Lowest energy at 8 flux quanta per cell in a rectangular lattice with plane group pg

A spinless charge in the infinite plane has H = (−i∇ − A)² + V, with

V = −0.05 C₁ − 0.05 C₂ − 0.05 C₃
C₁ = cos x
C₂ = sin x sin y
C₃ = sin 2y

The coordinates are the phases bᵢ·r of the cell's reciprocal basis, so ∇² = ∂x² + 0.75∂y², with energies in units of ħ²b₁²/2m. Reciprocal vectors G = (h, j) have integer entries, and |G|² = h² + 0.75j². Lengths are in units of 1/b₁. The field B = curl A is uniform, and B times the cell's area is 2π × 8. Bound the bottom E₀ of the spectrum.

Bounds are rounded outwards (lower ones down, upper ones up) unless marked ≈, and the factors exp(−X/2) and √(1 − exp(−X)) below are rounded up. Percentages come from the printed numbers.

The cell's area is 4π²/√0.75, so B ≈ 1.1026578, and without V the Landau levels are (2n + 1)B. Term by term V ≥ −(0.05×1 + 0.05×1 + 0.05×1) = −0.15, and subdividing the cell proves V ≥ v = −0.113. Hence E₀ ≥ B + v ≥ 0.9896. By the diamagnetic inequality, E₀ is also at least its value with no field, which plane waves put above −0.0021. To mix the two, let K = (−i∇ − A)² ≥ B and write H = 0.9K + (0.1K + V). The bracket is at least the bottom of −0.1∇² + V, which plane waves put above −0.0187. So E₀ ≥ 0.9B − 0.0187 ≥ 0.9736, which gains nothing.

Let P project on the lowest Landau level. It turns a wave exp(iG·r) into exp(−X/2) times a unitary, with X = |G|²/2B. These are the waves of V and V²:

wave | G² | sum of coefficients' sizes ≤ | X | exp(−X/2) ≤
C₁ | 1 | 1 | 0.4534 | 0.798
C₂ | 1.75 | 1 | 0.7935 | 0.673
C₃ | 3 | 1 | 1.360 | 0.507
C₄ = sin x cos y | 1.75 | 1 | 0.794 | 0.673
C₅ = cos 2y | 3 | 1 | 1.36 | 0.507
C₆ = cos 2x | 4 | 1 | 1.814 | 0.404
C₇ = cos x sin 2y | 4 | 1 | 1.814 | 0.404
C₈ = sin 2x sin y | 4.75 | 1 | 2.154 | 0.341
C₉ = cos 2x cos 2y | 7 | 1 | 3.17 | 0.205
C₁₀ = sin x cos 3y | 7.75 | 1 | 3.51 | 0.173
C₁₁ = cos 4y | 12 | 1 | 5.44 | 0.066

So ‖PVP‖ ≤ 0.05×0.798 + 0.05×0.673 + 0.05×0.507 = 0.0989. Each wave leaks out of the level with amplitude √(1 − exp(−X)), so the squared coupling to higher levels is at most (0.05×0.604 + 0.05×0.741 + 0.05×0.863)² ≤ 0.01219. It's also at most ‖PV²P‖, and
V² = 0.003125 + 0.0025 C₄ − 0.000625 C₅ + 0.000625 C₆ + 0.005 C₇ + 0.0025 C₈ + 0.000625 C₉ − 0.0025 C₁₀ − 0.00125 C₁₁
makes that at most 0.003125 + 0.0025×0.673 + 0.000625×0.507 + 0.000625×0.404 + 0.005×0.404 + 0.0025×0.341 + 0.000625×0.205 + 0.0025×0.173 + 0.00125×0.066 ≤ 0.00890. The two blocks of H are at least B − 0.0989 ≥ 1.00375 and 3B + v ≥ 3.19497. The 2×2 matrix with that diagonal and squared coupling 0.0089 gives E₀ ≥ 0.9996, the best so far. From above, the level's Gaussian state damps each wave by exp(−X). Centred at (1/6, 1/3)π, where C₁ ≈ 0.866, C₂ ≈ 0.433 and C₃ ≈ 0.866, it gives E₀ ≤ 1.0543.

The unitaries for (1, 0) and (0, 1) commute up to exp(±2πi × 1/8), so they reduce to 8×8 clock and shift matrices, times phases exp(iθ₁) and exp(iθ₂). Now let P keep N levels. At each θ, Ritz's method gives an upper bound. Any E < (2N + 1)B + v is a lower one if no eigenvalue falls below it on subtracting [PV²P − (PVP)²]/[(2N + 1)B + v − E] (Schur). The best state's energy is stationary in θ, so a grid of half-spacing δ misses it by at most ½Σ|V(G)|(|h| + |j|)²δ² ≈ 0.225δ², an allowance that the lower bounds include.

N | (2N + 1)B + v | E₀ ≥ | E₀ ≤ | width/(B − E₀) | allowance for θ | time
1 | 3.19 | 1.04902 | 1.04979 | 1.4% | 1.2×10⁻⁵ | 0.1 s
2 | 5.40 | 1.04920 | 1.04938 | 0.34% | 1.2×10⁻⁵ | 0.1 s
4 | 9.81 | 1.049228 | 1.049249 | 0.039% | 1.2×10⁻⁵ | 0.2 s
8 | 18.63 | 1.049228 | 1.049241 | 0.024% | 1.2×10⁻⁵ | 0.8 s

So 1.049228 ≤ E₀ ≤ 1.049241, and the lattice lowers the energy by between 0.053416 and 0.053430. The lowest level's upper bound alone finds 99% of the proved 0.053416. At other fields:

flux quanta | B | E₀ | B − E₀
0 | 0 | [−0.0021, −0.0020] | [0.0020, 0.0021]
4 | 0.55133 | [0.5128, 0.5130] | [0.0383, 0.0386]
8 | 1.1026578 | [1.049228, 1.049241] | [0.053416, 0.053430]
16 | 2.20532 | [2.1310, 2.1314] | [0.0739, 0.0744]